Bounds on the magnetization curve of the spin-1/2 Heisenberg antiferromagnet on a planar tiling (3³; 3⁶; 3¹²), J = (1/4, 1, 3/4, 1/2)

Spins 1/2 sit on an infinite planar tiling with the polygons (3³; 3⁶; 3¹²) around its vertices. Its 2D cell has nine sites (A, B1 to B6, C1, C2), and B5(−1,1) is B5 shifted by (−1,1) cells. Each cell's 27 bonds form four symmetry classes:
class 1, J₁ = 1/4: B1–B3, B1–B4, B2–B5, B2–B6, B3–B4, B5–B6 (making triangles)
class 2, J₂ = 1: B1–B2, B3–B5(−1,1), B4–B6(0,1) (making dimers)
class 3, J₃ = 3/4: B1–C2, B2–C1, B3–C2, B4–C2, B5–C1, B6–C1 (making three-arm stars)
class 4, J₄ = 1/2: A–B1, A–B1(−1,0), A–B2, A–B2(−1,0), A–B3, A–B3(0,−1), A–B4(−1,0), A–B4(0,−1), A–B5(−1,0), A–B5(−1,1), A–B6, A–B6(−1,1) (making a connected net)
H = Σ J Sᵢ·Sⱼ − h Σ Sᶻᵢ counts each bond once, with ħ = 1. Bound the ground-state energy per site e at every h ≥ 0, and the field h* at which all spins become polarized.

Decimal bounds and ranges are rounded outwards (lower ends down, upper ends up). Gaps come from the rounded bounds.

Let c₁, c₂, c₃, c₄ be the mean of ⟨S·S⟩ over each class, and m that of ⟨Sᶻ⟩, which by site letter is m = (1/9)m(A) + (2/3)m(B) + (2/9)m(C). Then e = (1/6)c₁ + (1/3)c₂ + (1/2)c₃ + (2/3)c₄ − hm. A piece with total spin T has Tᶻ ≤ T, so any rising line under its levels, plotted against T, is an operator inequality in Tᶻ. Averaged over the piece's symmetry copies, it holds for these means in any state. S₁, S₂, … are a piece's spins as listed, and a sum of spins shares its letter with its quantum number.

The bond B1–B3 has levels −3/4, 1/4 at T = 0, 1, so c₁ ≥ max[−3/4, 2m(B) − 3/4].
The bond B1–B2 likewise gives c₂ ≥ max[−3/4, 2m(B) − 3/4].
The bond B1–C2 likewise gives c₃ ≥ max[−3/4, m(B) + m(C) − 3/4].
The bond A–B1 likewise gives c₄ ≥ max[−3/4, m(A) + m(B) − 3/4].
(a) On the triangle {A, B1, B2}, T = S₁+S₂+S₃ gives S₁·S₂ + S₁·S₃ + S₂·S₃ = (1/2)T(T+1) − 9/8. Its lowest level for each T is −3/4, 3/4 at T = 1/2, 3/2, and Tᶻ averages to m(A) + 2m(B). So
  c₂ + 2c₄ ≥ max[−3/4, (3/2)m(A) + 3m(B) − 3/2].
(b) The triangle {B1, B4, C2} has the levels of (a), and Tᶻ averages to 2m(B) + m(C). So
  c₁ + 2c₃ ≥ max[−3/4, 3m(B) + (3/2)m(C) − 3/2].
(c) On the bow tie {A, B1, B2, B3, B5(−1,1)}, K = S₂+S₃, L = S₄+S₅, M = K+L and T = S₁+M give 2S₁·M + S₄·S₅ + S₂·S₃ = T(T+1) − M(M+1) + (1/2)L(L+1) + (1/2)K(K+1) − 9/4. Its lowest level for each T is −5/2, −5/2, 5/2 at T = 1/2, 3/2, 5/2, and Tᶻ averages to m(A) + 4m(B). So
  2c₂ + 8c₄ ≥ max[−5/2, 5m(A) + 20m(B) − 10].

Minimizing e under these, with c₁ ≤ 1/4, c₂ ≤ 1/4, c₃ ≤ 1/4, c₄ ≤ 1/4, |m(A)| ≤ 1/2, |m(B)| ≤ 1/2 and |m(C)| ≤ 1/2, gives a broken line:
h | optimal c₁, c₂, c₃, c₄ | optimal m(A), m(B), m(C) | e ≥
0 to 15/8 | 1/4, −1/4, −1/2, −1/4 | 0, 1/4, 0 | −11/24 − (1/6)h
15/8 to 27/14 | 0, −1/4, 0, −1/4 | 0, 1/4, 1/2 | −1/4 − (5/18)h
27/14 to 23/6 | 3/16, 1/8, 3/16, −11/32 | −1/4, 7/16, 1/2 | −1/16 − (3/8)h
above 23/6 | 1/4, 1/4, 1/4, 1/4 | 1/2, 1/2, 1/2 | 5/12 − (1/2)h
As e is concave in h, and its slope is at least −1/2, only the corners need proof, each by a positive combination of the inequalities:
  h = 0: e = (1/12)(−c₁) + (1/3)(c₂ + 2c₄) + (1/4)(c₁ + 2c₃) ≥ −1/48 − 1/4 − 3/16 = −11/24
  h = 15/8: e = (1/12)(c₂ − 2m(B)) + (1/6)(c₃ − m(B) − m(C)) + (1/36)(c₂ + 2c₄) + (5/72)(2c₂ + 4c₄ − 3m(A) − 6m(B)) + (1/12)(2c₁ + 4c₃ − 6m(B) − 3m(C)) + (1/12)(c₂ + 4c₄) ≥ −1/16 − 1/8 − 1/48 − 5/24 − 1/4 − 5/48 = −37/48
  h = 27/14: e = (1/84)(−m(C)) + (2/21)(c₂ − 2m(B)) + (1/6)(c₃ − m(B) − m(C)) + (1/14)(2c₂ + 4c₄ − 3m(A) − 6m(B)) + (1/12)(2c₁ + 4c₃ − 6m(B) − 3m(C)) + (2/21)(c₂ + 4c₄) ≥ −1/168 − 1/14 − 1/8 − 3/14 − 1/4 − 5/42 = −11/14
  h = 23/6: e = (47/108)(−m(C)) + (4/27)(c₂ − 2m(B)) + (1/6)(c₃ − m(B) − m(C)) + (1/54)(2c₂ + 4c₄ − 3m(A) − 6m(B)) + (1/12)(2c₁ + 4c₃ − 6m(B) − 3m(C)) + (2/27)(2c₂ + 8c₄ − 5m(A) − 20m(B)) ≥ −47/216 − 1/9 − 1/8 − 1/18 − 1/4 − 20/27 = −3/2

Trial states give upper bounds. In the cone state the spins have azimuth 0° at A, 120° at B1, 240° at B2, 120° at B3, 120° at B4, 240° at B5, 240° at B6, 60° at C1, 300° at C2 in every cell, and one polar angle θ. So e ≤ −(5/24) sin²θ + (5/12) cos²θ − (1/2)h cos θ, which is least at cos θ = (2/5)h, up to 1.
State 1 has each class-2 bond at its lowest level with T = Tᶻ = 0, and the other spins up: c₁ = 0, c₂ = −3/4, c₃ = 0, c₄ = 0 and m = 1/6, so e ≤ −1/4 − (1/6)h.
State 2 has A down and the rest up: c₁ = 1/4, c₂ = 1/4, c₃ = 1/4, c₄ = −1/4 and m = 7/18, so e ≤ 1/12 − (7/18)h.
State 3 has all spins up: c₁ = 1/4, c₂ = 1/4, c₃ = 1/4, c₄ = 1/4 and m = 1/2, so e ≤ 5/12 − (1/2)h.

The pieces are added one at a time below. Gaps are relative to 0.250, the size of the trial energy at h = 0. The last column is what the inequalities allow once e is at most the trial energy, before that is rounded.
h | e ≥ from bonds | with (a) | with (b) | with (c) | e ≤ | gap | m over its saturated value
0 | −1.250 | −0.750 | −0.459 | −0.459 | −0.250 (state 1) | 84% | ≤ 0.56
1 | −1.250 | −0.806 | −0.625 | −0.625 | −0.416 (state 1) | 84% | ≤ 0.77
2 | −1.250 | −0.917 | −0.862 | −0.813 | −0.694 (state 2) | 48% | 0.23 to 0.88
3 | −1.417 | −1.250 | −1.250 | −1.188 | −1.083 (state 3) | 42% | 0.55 to 1.00

Above h = 23/6 the lower bound equals the polarized state's energy, so h* ≤ 23/6. The cone is lower than that state up to h = 5/2. Small tilts εu, with u = 9, −2, −2, −2, −2, −2, −2, 1, 1 on A, B1, B2, B3, B4, B5, B6, C1, C2, do better. As Σ(uᵢ − uⱼ)² is 0, 0, 54 and 1452 by class, they change a cell's energy by ε²/2 times hΣSᵢuᵢ² − ΣJSᵢSⱼ(uᵢ − uⱼ)² = (107/2)h − 1533/8, which is negative for h < 1533/428. So 3.581 ≤ h* ≤ 3.834.